Consistent marginals for a spin-1 Heisenberg strip with three sites, one triangle and one pentagon per cell

Each cell n ∈ ℤ has spins aₙ, bₙ and cₙ of length 1 (ħ = 1), and

H = Σₙ [aₙ·bₙ + aₙ·cₙ + cₙ·aₙ₊₁ + bₙ·bₙ₊₁ + cₙ·cₙ₊₁].

Bound the ground-state energy per cell, e, by requiring a cluster's density matrix to look translation invariant.

Gaps and percentages come from the printed, rounded numbers, unless stated otherwise.

On the consecutive sites b₁, c₁, a₂, b₂, c₂ (written b₁…c₂), sharing each term equally among its copies gives

K = a₂·b₂ + a₂·c₂ + c₁·a₂ + b₁·b₂ + c₁·c₂,

whose translates add up to H. The lowest sectors of K begin at −3 − √7 ≈ −5.646 for total spin 0 (6 multiplets), −5.137 for 1 (15) and −3.890 for 2 (15). So e ≥ −5.646 (bounds are verified and rounded outwards). Averaged over translations, the true state has the same reduced density matrix (marginal) on b₁c₁ and b₂c₂, and minimizing ⟨K⟩ under that condition raises the bound to −5.159. To see what matters, each row below requires one more operator to have the same mean on all its copies in the cluster. Each was picked for its gain and simplicity, from up to 13 tried at that step.

operator | copies' means in the previous optimal density matrix | e ≥ | part of the full gain so far
bₙ·cₙ | −0.57, 0.45 | −5.159 | 100%

The multipliers of these conditions add terms that cancel between translates. Rounded, they give the certificate

K′ = a₂·b₂ + a₂·c₂ + c₁·a₂ + b₁·b₂ + c₁·c₂ − 0.6 b₁·c₁ + 0.6 b₂·c₂.

The lowest sectors of K′ begin at −5.178 for total spin 0, −5.142 for 1 and −3.962 for 2. So e ≥ −5.178. The last row's −5.159 uses the multipliers before rounding, in a separate certificate.

On b₁…a₃, equal shares give −5.799, and equal marginals on b₁c₁a₂ and b₂c₂a₃ give −5.074.

operator | copies' means in the previous optimal density matrix | e ≥ | part of the full gain so far | lost if only this row is dropped (from unrounded values)
(cₙ·aₙ₊₁)² | 1.01, 2.08 | −5.451 | 48% | 5%
bₙ·aₙ₊₁ | 0.93, −0.47 | −5.286 | 71% | 7%
bₙ·cₙ | −0.54, 0.28 | −5.179 | 86% | 24%
cₙ·aₙ₊₁ | 0.41, −0.27 | −5.084 | 99% | 13%

Rounded, the multipliers of these conditions give

K″ = a₂·b₂ + a₂·c₂ + 0.8 c₁·a₂ + 0.2 c₂·a₃ + b₁·b₂ + c₁·c₂ − 0.2 (c₁·a₂)² + 0.2 (c₂·a₃)² + 0.2 b₁·a₂ − 0.2 b₂·a₃ − 0.4 b₁·c₁ + 0.4 b₂·c₂.

The lowest sectors of K″ begin at −5.0914 for total spin 0, −5.087 for 1 and −4.971 for 2. So e ≥ −5.092. The last row's −5.084 uses the multipliers before rounding, and the full −5.074 uses all the conditions, in separate certificates.

Matrix-product states of bond dimension χ give e ≤ −3.760 (χ = 2), −4.094 (χ = 4), −4.259 (χ = 8), −4.297 (χ = 16) and −4.339 (χ = 32). The best product state found has −3.250, so the correlation energy is about 1.089. The table's three lower bounds impose no condition, equal means for the terms of H, and equal marginals. The gap from the third to −4.339 is given relative to the correlation energy.

best cluster tried of each length | states | no condition | terms of H | marginals | gap | time
b₁…c₂ | 243 | −5.646 | −5.646 | −5.159 | 75% | 0.2 s
b₁…a₃ | 729 | −5.799 | −5.550 | −5.074 | 67% | 0.1 s
b₁…b₃ | 2187 | −5.281 | −5.068 | −4.795 | 42% | 0.4 s
b₁…c₃ | 6561 | −4.967 | −4.762 | −4.544 | 19% | 6 s

Hence −4.544 ≤ e ≤ −4.339. The lower bound comes from the marginals on b₁…c₃, by a separate certificate that is not printed. On b₁…c₃, operators outside H close 52% of the gap left at −4.762.

uncertified mean | optimum on 5 spins | on 8 | trial state
aₙ·bₙ | −1.174 | −1.473 | −1.482
aₙ·cₙ | −0.197 | −0.391 | 0.093
cₙ·aₙ₊₁ | −0.752 | −0.419 | −0.926
bₙ·bₙ₊₁ | −1.564 | −1.058 | −0.957
cₙ·cₙ₊₁ | −1.471 | −1.203 | −1.068
bₙ·cₙ | −0.005 | 0.210 | −0.105

The optimum has entropy 1.79 bits on b₁…c₂ but 3.17 on b₁c₁, a drop that no translation-invariant state can have. On b₁…c₃ the drop is 1.0 bits.